Temple and Schur bounds for V₅ as a ring of 5 with second-neighbour bonds

Sites 1, 2 are V⁴⁺ (s = 1/2); sites 3, 4, 5 are V³⁺ (s = 1). H = Σ J Sᵢ·Sⱼ over 10 bonds (model values, cm⁻¹):
J = 80 on 2–5
J = 60 on 1–2, 1–3, 1–4, 2–4
J = 40 on 1–5, 2–3
J = 20 on 3–5
J = −10 on 3–4, 4–5
Bound E(S), the lowest energy of total spin S, and find the ground state's spin.

Bounds are rounded outwards (lower ones down, upper ones up), and the squared elements w and the terms of Schur's sum are rounded up. Errors and differences come from the printed numbers.

With S(…) summing spins, H is H₀ = 20 S₃·S₅ − 10 S(3,5)·S₄ + 60 S₁·S(3,4,5) + 60 S(1,3,4,5)·S₂ plus V = −20 S₁·S₅ − 20 S₂·S₃ + 20 S₂·S₅. If S(3,5), S(3,4,5) and S(1,3,4,5) have spins a, b and c, H₀ has Kambe's levels ε = 15 a(a+1) − 35 b(b+1) + 30 S(S+1) − 75. Piece by piece,
  −20 S₁·S₅ ≥ −20×(1/2)×1 = −10
  −20 S₂·S₃ ≥ −20×(1/2)×1 = −10
  20 S₂·S₅ ≥ −20×(1/2)×(1 + 1) = −20
So V ≥ −10 − 10 − 20 = −40.

By Weyl, a sector's nth level is at least its nth ε − 40; ρ is this bound for n = 2. Its first Kambe state has ⟨H⟩ = η ≥ E, where each bond of V adds J × projection factors × the dot product of the groups it joins. V's squared elements w to other states follow from 6j symbols, and only nonzero ones are listed. Temple gives E ≥ η − Σw/(ρ − η) if η < ρ. The Schur complement gives E ≥ L if L < ρ and Σ w/(ε − 40 − L) ≤ η − L.

S = 2, 8 multiplets: (a, b, c) = (2, 3, 5/2) at ε = −225, (1, 2, 3/2) at −75, (1, 2, 5/2) at −75, (2, 2, 3/2) at −15, …
  η = −225 − 20×(1/3)×(−2) − 20×(8/21)×(−7/4) + 20×(8/21)×(−7/4) = −635/3, between −211.667 and −211.666, and ρ = −115.
  To (1, 2, 3/2) at −75: w = (−20 − 20)²×7/25 = 448
  To (1, 2, 5/2) at −75: w = (−5×20 − 20 − 20)²×7/600 < 228.7
  To (2, 2, 5/2) at −15: w = (−5×20 + 20 − 20)²×7/1800 < 38.89
  Temple: E ≥ −211.667 − 715.59/96.666 ≥ −219.07.
  Schur: L = −218.45 works, as 448/103.45 + 228.7/103.45 + 38.89/163.45 ≤ 4.331 + 2.211 + 0.238 = 6.78 ≤ 6.783.

S = 1, 9 multiplets: (a, b, c) = (1, 2, 3/2) at ε = −195, (2, 2, 3/2) at −135, (0, 1, 1/2) at −85, (0, 1, 3/2) at −85, …
  η = −195 − 20×(1/4)×(−3/2) − 20×(3/10)×(−5/4) + 20×(3/10)×(−5/4) = −187.5, and ρ = −175.
  To (2, 2, 3/2) at −135: w = (−20 + 20 + 20)²×3/64 = 18.75
  To (0, 1, 1/2) at −85: w = (−20 − 20)²×10/27 < 592.6
  To (0, 1, 3/2) at −85: w = (−3×20 − 20 − 20)²×5/108 < 462.97
  To (1, 1, 3/2) at −55: w = (−3×20 + 20 − 20)²×5/576 = 31.25
  To (2, 1, 1/2) at 5: w = (−20 − 20)²×1/216 < 7.4075
  To (2, 1, 3/2) at 5: w = (−3×20 − 20 − 20)²×1/1728 < 5.7871
  Temple: E ≥ −187.5 − 1118.7646/12.5 ≥ −277.01, worse than Weyl's −235.
  Schur: L = −202.23 works, as 18.75/27.23 + 592.6/77.23 + 462.97/77.23 + 31.25/107.23 + 7.4075/167.23 + 5.7871/167.23 ≤ 0.6886 + 7.6732 + 5.9947 + 0.2915 + 0.0443 + 0.0347 = 14.727 ≤ 14.73.

Diagonalization certifies −216.5805 ≤ E(2) ≤ −216.5804. Errors from that upper end, relative to η − E ≈ −211.666 + 216.5804 = 4.9144, with Schur and Ritz keeping the lowest Kambe states exactly:
  Weyl: ≥ −265 (985%)
  Temple: ≥ −219.07 (51%)
  1 state: ≥ −218.45 (38%), ≤ −211.666 (100%)
  3 states: ≥ −216.620 (0.81%), ≤ −216.35 (4.7%)
  5 states: ≥ −216.592 (0.24%), ≤ −216.514 (1.4%)
  7 states: ≥ −216.5805 (<0.01%), ≤ −216.5800 (<0.01%)

For other spins Weyl gives E(0) ≥ −185 from (0, 1, 1/2), E(3) ≥ −85 from (2, 3, 5/2), E(4) ≥ 155 from (2, 3, 7/2). So S = 2 is lowest, by between −202.23 + 216.5804 = 14.3504 and −187.5 + 216.5805 = 29.0805 cm⁻¹.